Relaxation rate of a birth–death process with stimulated and spontaneous emission

A count n = 0, 1, 2, … rises by one at rate b(n) = (n + 1) (stimulated and spontaneous emission) and falls by one at rate d(n) = 0.02n(n − 1)(n − 2) + 0.5 min(n, 6) (three-body loss + service). Bound the generator's gap Δ, with no cut-off on n.

Bounds are rounded outwards (lower ones down, upper ones up), and the constant B in Hardy's inequality is rounded up. Percentages come from the printed bounds.

For any observable f, the differences f(n+1) − f(n) decay under a tridiagonal matrix whose row n is −d(n), a(n) = b(n) + d(n+1), −b(n+1). Constants drop out, so its lowest level is Δ. A positive trial vector with successive ratios v(n) gives Chen's Barta-type bound Δ ≥ inf κ(n), κ = a(n) − d(n)/v(n−1) − b(n+1)v(n).
With v = 1, κ = 0.06n² − 0.06n − 1 for n ≥ 6, and runs −0.5, −0.5, −0.38, −0.14, 0.22, 0.7, …. Its least value is at n = 0, and gives no bound.

From π(n+1)/π(n) = b(n)/d(n+1), the equilibrium π runs 0.0089, 0.018, 0.036, 0.066, 0.106, 0.144, 0.160, 0.155, 0.128, 0.088, 0.051, 0.024, 0.010, 0.0035, …, with median 6. Hardy's inequality gives Δ ≥ 1/(4B), where B is the largest product of a tail's probability and the resistance Σ1/(πb) between it and the median. From the unrounded π, the largest on each side are 0.008913 × 156.4 for n ≤ 0 and 0.3058 × 1.697 for n ≥ 8. So Δ ≥ 1/(4 × 1.4) ≥ 0.178.

To force κ ≥ x, take p(n) = b(n+1)v(n) from the pivots p(n) = a(n) − x − b(n)d(n)/p(n−1):
n | b | d | a | p at x = 0.53, rounded down | at 0.55, up
0 | 1 | 0 | 1.5 | 0.97 | 0.95
1 | 2 | 0.5 | 3 | 1.43 | 1.4
2 | 3 | 1 | 4.62 | 1.99 | 1.93
3 | 4 | 1.62 | 6.48 | 2.69 | 2.58
4 | 5 | 2.48 | 8.7 | 3.56 | 3.35
5 | 6 | 3.7 | 11.4 | 4.63 | 4.23
6 | 7 | 5.4 | 14.2 | 5.5 | 4.72
7 | 8 | 7.2 | 17.72 | 6.71 | 4.97
8 | 9 | 9.72 | 22.08 | 8.51 | 3.93
9 | 10 | 13.08 | 27.4 | 11.4 | −6.43
10 | 11 | 17.4 | 33.8 | – | –
As p(9) ≥ b(10), continue with v = 1. Then κ(10 + j) − 0.53 ≥ 0.06j² + 1.14j + 3.87 ≥ 0, so Δ ≥ 0.53. The pivot −6.43 shows that a finite block has a level at or below 0.55, so Δ ≤ 0.55.

The same two tests, with x optimized:
pivots kept | tail v | Δ ≥ | Δ ≤ | width over the best upper bound | seconds
2 | 1 | none | 1.01 | – | 0.05
5 | 1 | none | 0.635 | – | 0.04
7 | 1 | 0.363 | 0.577 | 40% | 0.05
9 | 1 | 0.521 | 0.552 | 5.7% | 0.04
11 | 1 | 0.5391 | 0.5427 | 0.67% | 0.04
14 | 1 | 0.540705 | 0.540779 | 0.014% | 0.04
16 | 1 | 0.540726 | 0.540730 | <0.001% | 0.04

So 0.540726 ≤ Δ ≤ 0.540730, a width of under 0.001% of the upper bound. Hardy reaches 33% of that bound. The test function n has ⟨b⟩/Var n ≈ 7.26/5.94, about 2.26 times that bound (uncertified).